Ground state of a quantum tree with six Dirichlet ends

The wires are AB, BD, DE, GH, GI of length 1; BC, GJ, EO, EO, JO of length 2; DF, DG, IK, DO, IO, JO of length 3. On each, the Hamiltonian is −d²/dx². At an end marked O, ψ = 0. At the vertices A to K, ψ is continuous and its outgoing slopes add up to zero. Bound the lowest level λ₁.

Bounds are rounded outwards (lower ones down, upper ones up), and the tabulated energies are rounded up. Gaps come from the printed bounds.

The total length is 33, and cutting AB, BC, BD, DF, GH or IK would isolate a part from O, so rearrangement onto an interval with one free end gives λ₁ ≥ π²/4356 ≥ 0.00226.

The torsion function w solves −w″ = 1. Its vertex values, named after the vertices, obey Σ(own − neighbour's)/ℓ = Σℓ/2, summed over a vertex's wires, of lengths ℓ:

2A − 2B = 1
−2A + 5B − C − 2D = 4
−B + C = 2
−6B + 18D − 6E − 2F − 2G = 33
−2D + 4E = 5
−2D + 2F = 9
−2D + 17G − 6H − 6I − 3J = 21
−2G + 2H = 1
−6G + 10I − 2K = 21
−3G + 8J = 21
−2I + 2K = 9

So (A, B, C, D, E, F, G, H, I, J, K) = (9955, 9686, 10762, 7803, 4574, 10224, 8346, 8615, 8277, 4542, 10698)/538.

wire | ℓ | w, with x from the first end | maximum | ∫w | ∫w²
AB | 1 | 9955/538 − x²/2 | 18.50 at A | 18.34 | 336.3
BC | 2 | 4843/269 + 2x − x²/2 | 20.004 at C | 38.67 | 748.6
BD | 1 | 4843/269 − 3x − x²/2 | 18.00 at B | 16.34 | 267.9
DE | 1 | 7803/538 − 1480x/269 − x²/2 | 14.50 at D | 11.59 | 137.2
DF | 3 | 7803/538 + 3x − x²/2 | 19.00 at F | 52.51 | 924.5
DG | 3 | 7803/538 + 494x/269 − x²/2 | 16.19 at x = 494/269 | 47.28 | 745.6
GH | 1 | 4173/269 + x − x²/2 | 16.01 at H | 15.85 | 251.1
GI | 1 | 4173/269 + 100x/269 − x²/2 | 15.58 at x = 100/269 | 15.53 | 241.3
GJ | 2 | 4173/269 − 682x/269 − x²/2 | 15.51 at G | 24.62 | 311.5
IK | 3 | 8277/538 + 3x − x²/2 | 19.88 at K | 55.15 | 1019.4
DO | 3 | 7803/538 − 897x/269 − x²/2 | 14.50 at D | 24.01 | 245.0
EO | 2 | 2287/269 − 1749x/538 − x²/2 | 8.502 at E | 9.17 | 54.1
EO | 2 | 2287/269 − 1749x/538 − x²/2 | 8.502 at E | 9.17 | 54.1
IO | 3 | 8277/538 − 976x/269 − x²/2 | 15.38 at I | 25.33 | 273.3
JO | 2 | 2271/269 − 1733x/538 − x²/2 | 8.442 at J | 9.11 | 53.4
JO | 3 | 2271/269 − 707x/538 − x²/2 | 8.442 at J | 14.91 | 92.3

For a positive function, the least value of −w″/w is a lower bound (Barta), so λ₁ ≥ 1/max w ≥ 0.04999. As a trial state, w gives λ₁ ≤ ∫w/∫w² ≈ 387.6/5756, at most 0.06734.

Grounding one more vertex (ψ = 0 there) gives a lowest level of at most λ₂. The new torsion function peaks at 18.21 for A, 17.43 for B, 18.53 for C, 681/43 for D, 18.35 for E, 93/5 for F, 109/7 for G, 17.46 for H, 17.17 for I, 18.78 for J and 18.81 for K. With G grounded it has A = 197/14, B = 95/7, C = 109/7, D = 141/14, E = 44/7, F = 102/7, H = 1/2, I = 15/4, J = 21/8, K = 33/4 and peaks at C, so Barta gives λ₂ ≥ 0.0642.

With more digits, the energy of w is 387.57/5755.7 ≈ 0.06734, and its variance is 33/5755.7 − 0.06734² ≈ 0.001199. Temple's inequality needs λ₂ above that energy, so 0.0642 is of no use with w. Each further step solves −v″ = w and replaces w by v. The table gives its energy and variance, and Temple's bound both with λ₂ ≥ 0.0642 and with λ₂ ≥ 0.109, which an exact count of levels proves.

step | upper | variance | lower, with 0.0642 | with 0.109 | smaller gap/upper | time so far
1 | 0.06734 | 0.001199 | no bound | 0.03855 | 43% | <1 ms
2 | 0.06568 | 1.5×10⁻⁵ | no bound | 0.06533 | 0.53% | 2 ms
3 | 0.0656104 | 9.3×10⁻⁷ | no bound | 0.065588 | 0.034% | 4 ms
4 | 0.0656021 | 1.8×10⁻⁷ | no bound | 0.0655979 | 0.0064% | 7 ms